Which excitation classes a density-matrix bound needs: azete (C₃H₃N), (10e, 9o)

The model geometry is planar Cs, with these bond lengths in Å: C1–C2 1.33; C1–C3 1.53; C2–N 1.53; C3–N 1.27; C1–H1 1.07; C2–H2 1.07; C3–H3 1.08. Angles: C3–C1–C2 86°, H1–C1–C2 137°, H2–C2–C1 140°, H3–C3–C1 136°. H is the Coulomb Hamiltonian of 10 electrons in the 9 natural orbitals of a ¹A′ CASSCF/cc-pVDZ solution, with 9 inner orbitals (9 a′) kept full. This finite model is defined by its integrals in double precision, and its lower bounds say nothing about the continuum.

Orbitals (Cs labels; main atomic weights):
1 (a′): σ(C3–N, C3–H3); N 2p 36%, N 2s 26%, H3 1s 14%
2 (a′): σ(C1–C2); C2 2p 34%, C1 2p 24%, C1 2s 23%
3 (a′): σ(C1–C3); C1 2p 46%, C3 2p 30%
4 (a″): π(C–C, C–N); C2 2p 31%, C1 2p 30%, C3 2p 20%
5 (a″): mixed π; N 2p 35%, C3 2p 25%, C1 2p 21%
6 (a″): mixed π; C3 2p 36%, N 2p 29%, C2 2p 19%
7 (a″): π*(C–C, C–N); C1 2p 34%, C2 2p 31%, C3 2p 18%
8 (a′): σ*(C1–C3); C1 2p 34%, C3 2p 29%, C3 2s 18%
9 (a′): σ*(C1–C2); C1 2s 26%, C2 2p 24%, C2 2s 23%

The determinant Φ with occupations |222220000⟩ lies at −169.6537 hartree. E is H's lowest singlet eigenvalue, in millihartree (mEh) from there, and −E will be called the correlation energy. If operators are sorted by whether each index is filled or empty in Φ, which classes tighten the lower bound?

Energy bounds are rounded outwards (lower ones down, upper ones up). The gaps and percentages that follow come from the printed numbers.

⟨H⟩ is linear in the one- and two-electron density matrices (the moments), so its minimum under conditions that every state obeys is a lower bound, here certified in interval arithmetic. The minimizing moments are called the optimum. With annihilators a, occupations n = a†a and their total N, ⟨B†B⟩ ≥ 0 for any linear combination B of monomials aa (D), a†a† (Q) or a†a (G). For aaa (T1) or a†aa (T2), the three-electron terms cancel in ⟨B†B + BB†⟩ ≥ 0. The moments are spin-invariant, and obey the sum rules ⟨X(N − 10)⟩ = ⟨XS_z⟩ = 0 for X = 1 or a†a.

Full CI (2,676 ¹A′ functions) gives a state Ψ with the leading weights |222220000⟩ 0.876, |222202000⟩ 0.035, |222111100⟩ 0.033, |222200200⟩ 0.0075, |220220020⟩ 0.0073, |222022000⟩ 0.0069 and occupations 1.997, 1.983, 1.972, 1.928, 1.863, 0.137, 0.075, 0.027, 0.019. Ψ proves E ≤ −128.336 and is numerically exact, so a lower bound's gap to that is its own slack. DQG gives E ≥ −141.74 in 0.6 s, a gap of 13.404 mEh, or 10% of the correlation energy.

Write o for an annihilator on the filled orbitals 1, 2, 3, 4 and 5, and v for one on the empty 6, 7, 8 and 9. The column Φ has ⟨B†B⟩, or ⟨B†B + BB†⟩, in Φ for a monomial B on distinct spin orbitals. Moments are uncertified. Barring one class of monomials from the B of DQG gives:
class | monomials | Φ | E ≥ without it | factor on the gap
oo (D) | C(10,2) = 45 | 1 | −144.53 | ×1.21
ov (D) | 10×8 = 80 | 0 | −142.95 | ×1.09
vv (D) | C(8,2) = 28 | 0 | −144.56 | ×1.21
o†o† (Q) | C(10,2) = 45 | 0 | −147.54 | ×1.43
o†v† (Q) | 10×8 = 80 | 0 | −143.21 | ×1.11
v†v† (Q) | C(8,2) = 28 | 1 | −146.92 | ×1.39
o†o (G) | 10×10 = 100 | 0 | −352 | ×16.7
o†v (G) | 10×8 = 80 | 0 | −536 | ×30.4
v†o (G) | 8×10 = 80 | 1 | −507 | ×28.3
v†v (G) | 8×8 = 64 | 0 | −390 | ×19.5

Without vv, the optimum violates D, for example on orbitals 5, 6 [mixed π] and 8 [σ*(C1–C3)]. Take B₁ = a₅↓a₅↑, B₂ = a₆↓a₆↑ and B₃ = a₈↓a₈↑.
rounded mean of | Ψ | optimum
B₁†B₁ = n₅↑n₅↓ | 0.910 | 0.889
B₂†B₂ = n₆↑n₆↓ | 0.047 | 0.062
B₃†B₃ = n₈↑n₈↓ | 0.010 | 0.013
B₁†B₂ = a†₅↑a†₅↓a₆↓a₆↑ | −0.181 | −0.214
B₁†B₃ = a†₅↑a†₅↓a₈↓a₈↑ | −0.004 | −0.033
B₂†B₃ = a†₆↑a†₆↓a₈↓a₈↑ | 0.003 | −0.019
For B = B₁ + 3B₂ + 3B₃, the last column gives ⟨B†B⟩ = 0.889 + 9×0.062 + 9×0.013 − 6×0.214 − 6×0.033 − 18×0.019 = −0.260, against 0.367 in Ψ.

Without o†o†, the optimum violates Q, for example on orbitals 1 [σ(C3–N, C3–H3)] and 5, 6 [mixed π]. Take B₁ = a†₆↑a†₆↓, B₂ = a†₅↑a†₅↓ and B₃ = a†₁↑a†₁↓.
rounded mean of | Ψ | optimum
B₁†B₁ = (1−n₆↑)(1−n₆↓) = 1 − n₆↑ − n₆↓ + n₆↑n₆↓ | 0.910 | 0.885
B₂†B₂ = (1−n₅↑)(1−n₅↓) = 1 − n₅↑ − n₅↓ + n₅↑n₅↓ | 0.046 | 0.058
B₃†B₃ = (1−n₁↑)(1−n₁↓) = 1 − n₁↑ − n₁↓ + n₁↑n₁↓ | 0.001 | 0.000
B₁†B₂ = a₆↓a₆↑a†₅↑a†₅↓ = a†₅↑a†₅↓a₆↓a₆↑ | −0.181 | −0.213
B₁†B₃ = a₆↓a₆↑a†₁↑a†₁↓ = a†₁↑a†₁↓a₆↓a₆↑ | −0.022 | −0.032
B₂†B₃ = a₅↓a₅↑a†₁↑a†₁↓ = a†₁↑a†₁↓a₅↓a₅↑ | 0.006 | −0.015
For B = B₁ + 3B₂ + 4B₃, the last column gives ⟨B†B⟩ = 0.885 + 9×0.058 + 16×0.000 − 6×0.213 − 8×0.032 − 24×0.015 = −0.487, against 0.222 in Ψ.

Without o†v, the optimum violates G, for example on orbitals 4 [π(C–C, C–N)], 5, 6 [mixed π] and 7 [π*(C–C, C–N)]. Take B₁ = a†₇↑a₅↑, B₂ = a†₄↑a₆↑ and B₃ = a†₅↓a₇↓.
rounded mean of | Ψ | optimum
B₁†B₁ = n₅↑(1−n₇↑) = n₅↑ − n₅↑n₇↑ | 0.917 | 0.855
B₂†B₂ = (1−n₄↑)n₆↑ = n₆↑ − n₄↑n₆↑ | 0.022 | 0.111
B₃†B₃ = (1−n₅↓)n₇↓ = n₇↓ − n₅↓n₇↓ | 0.023 | 0.108
B₁†B₂ = a†₅↑a₇↑a†₄↑a₆↑ = a†₄↑a†₅↑a₇↑a₆↑ | 0.023 | 0.280
B₁†B₃ = a†₅↑a₇↑a†₅↓a₇↓ = a†₅↑a†₅↓a₇↓a₇↑ | −0.086 | −0.285
B₂†B₃ = a†₆↑a₄↑a†₅↓a₇↓ = −a†₅↓a†₆↑a₇↓a₄↑ | −0.005 | 0.005
For B = B₁ − 2B₂ + 2B₃, the last column gives ⟨B†B⟩ = 0.855 + 4×0.111 + 4×0.108 − 4×0.280 − 4×0.285 − 8×0.005 = −0.569, against 0.701 in Ψ.

Now add one three-index class to DQG. An eigenvalue is the least value of a condition's mean square over B with coefficients of norm 1, here at the DQG optimum (– if above −10⁻⁵).
class | monomials | Φ | eigenvalue | E ≥ | gap closed
ooo (T1) | C(10,3) = 120 | 1 | – | −141.74 | 0%
oov (T1) | C(10,2)×8 = 360 | 0 | −0.0046 | −138.84 | 22%
ovv (T1) | 10×C(8,2) = 280 | 0 | −0.0064 | −139.45 | 17%
vvv (T1) | C(8,3) = 56 | 1 | – | −141.74 | 0%
o†oo (T2) | 10×C(10,2) = 450 | 0 | −0.0017 | −141.65 | 0.7%
o†ov (T2) | 10×10×8 = 800 | 0 | −0.0057 | −139.35 | 18%
o†vv (T2) | 10×C(8,2) = 280 | 1 | – | −141.74 | 0%
v†oo (T2) | 8×C(10,2) = 360 | 1 | – | −141.74 | 0%
v†ov (T2) | 8×10×8 = 640 | 0 | −0.0055 | −138.95 | 21%
v†vv (T2) | 8×C(8,2) = 224 | 0 | −0.0013 | −141.70 | 0.3%

Within oov, the DQG optimum violates T1, for example on orbitals 4 [π(C–C, C–N)], 5 [mixed π] and 7 [π*(C–C, C–N)]. For B = a₇↑a₅↑a₄↑ (braces are anticommutators), {B†, B} = n₄↑n₅↑n₇↑ + (1−n₄↑)(1−n₅↑)(1−n₇↑) = 1 − n₄↑ − n₅↑ − n₇↑ + n₄↑n₅↑ + n₄↑n₇↑ + n₅↑n₇↑ has the mean 0.001 in Ψ, but −0.003 in that optimum. Alone, this inequality gives E ≥ −141.64, closing 0.7% of the gap.

Two classes in the same B also bring their cross terms. The best six of the 21 pairs within T1 or T2:
pair | their separate shares | E ≥ | gap closed
o†oo with v†ov | 0.7% and 21% | −134.72 | 52%
o†ov with v†vv | 18% and 0.3% | −134.90 | 51%
oov with ovv | 22% and 17% | −135.39 | 47%
o†ov with v†ov | 18% and 21% | −135.94 | 43%
o†vv with v†ov | 0% and 21% | −137.52 | 31%
ooo with ovv | 0% and 17% | −137.82 | 29%

Across o†oo and v†ov, the DQG optimum violates T2, for example on orbitals 3 [σ(C1–C3)], 4 [π(C–C, C–N)], 7 [π*(C–C, C–N)] and 8 [σ*(C1–C3)]. Take B₁ = a†₄↓a₃↓a₃↑ and B₂ = a†₇↑a₈↑a₃↑.
rounded mean of | Ψ | DQG
{B₁†, B₁} = n₃↑n₃↓(1−n₄↓) + (1−n₃↑)(1−n₃↓)n₄↓ = n₄↓ + n₃↑n₃↓ − n₃↑n₄↓ − n₃↓n₄↓ | 0.0422 | 0.0381
{B₂†, B₂} = n₃↑(1−n₇↑)n₈↑ + (1−n₃↑)n₇↑(1−n₈↑) | 0.0027 | −0.0002
{B₁†, B₂} = [n₃↑ + (1−n₃↑)]a†₃↓a†₇↑a₈↑a₄↓ = a†₃↓a†₇↑a₈↑a₄↓ | 0.0053 | 0.0082
The last column's −0.0002 for B₂ is already impossible, and the cross term makes it worse. For B = B₁ − 3B₂, ⟨B†B + BB†⟩ = 0.0381 − 9×0.0002 − 6×0.0082 = −0.0129, against 0.0347 in Ψ. Alone, this 2×2 block gives E ≥ −141.67, closing 0.5% of the gap.

Across o†ov and v†vv, the DQG optimum violates T2, for example on orbitals 3 [σ(C1–C3)], 5, 6 [mixed π] and 8 [σ*(C1–C3)]. Take B₁ = a†₆↓a₈↓a₈↑ and B₂ = a†₅↑a₈↑a₃↑.
rounded mean of | Ψ | DQG
{B₁†, B₁} = (1−n₆↓)n₈↑n₈↓ + n₆↓(1−n₈↑)(1−n₈↓) = n₆↓ − n₆↓n₈↑ − n₆↓n₈↓ + n₈↑n₈↓ | 0.0744 | 0.0905
{B₂†, B₂} = n₃↑(1−n₅↑)n₈↑ + (1−n₃↑)n₅↑(1−n₈↑) | 0.0036 | 0.0009
{B₁†, B₂} = −[n₈↑ + (1−n₈↑)]a†₅↑a†₈↓a₆↓a₃↑ = −a†₅↑a†₈↓a₆↓a₃↑ | 0.0088 | 0.0153
In the last column the cross term's size exceeds the Cauchy–Schwarz limit √(0.0905×0.0009) = 0.0090. For B = B₁ − 4B₂, ⟨B†B + BB†⟩ = 0.0905 + 16×0.0009 − 8×0.0153 = −0.0175, against 0.0616 in Ψ. Alone, this 2×2 block gives E ≥ −141.71, closing 0.2% of the gap.

From the best pair, classes are added according to the eigenvalue that they expose at the last optimum.
added | eigenvalue | spin-adapted operators | E ≥ | gap over −E | DQG gap closed | seconds
o†oo, v†ov | −0.0080 | 415 | −134.72 | 5.0% | 52% | 2.0
o†vv | −0.0046 | 525 | −132.60 | 3.3% | 68% | 1.8
o†ov | −0.0036 | 825 | −131.04 | 2.1% | 80% | 6.4
v†vv | −0.00064 | 913 | −130.079 | 1.4% | 87% | 12
v†oo | −0.00036 | 1053 | −128.853 | 0.40% | 96% | 10
ooo, oov, ovv, vvv | not calculated | 1377 | −128.853 | 0.40% | 96% | 13

With 30% of the operators, o†oo and v†ov bring 54% of what all of T1 and T2 bring.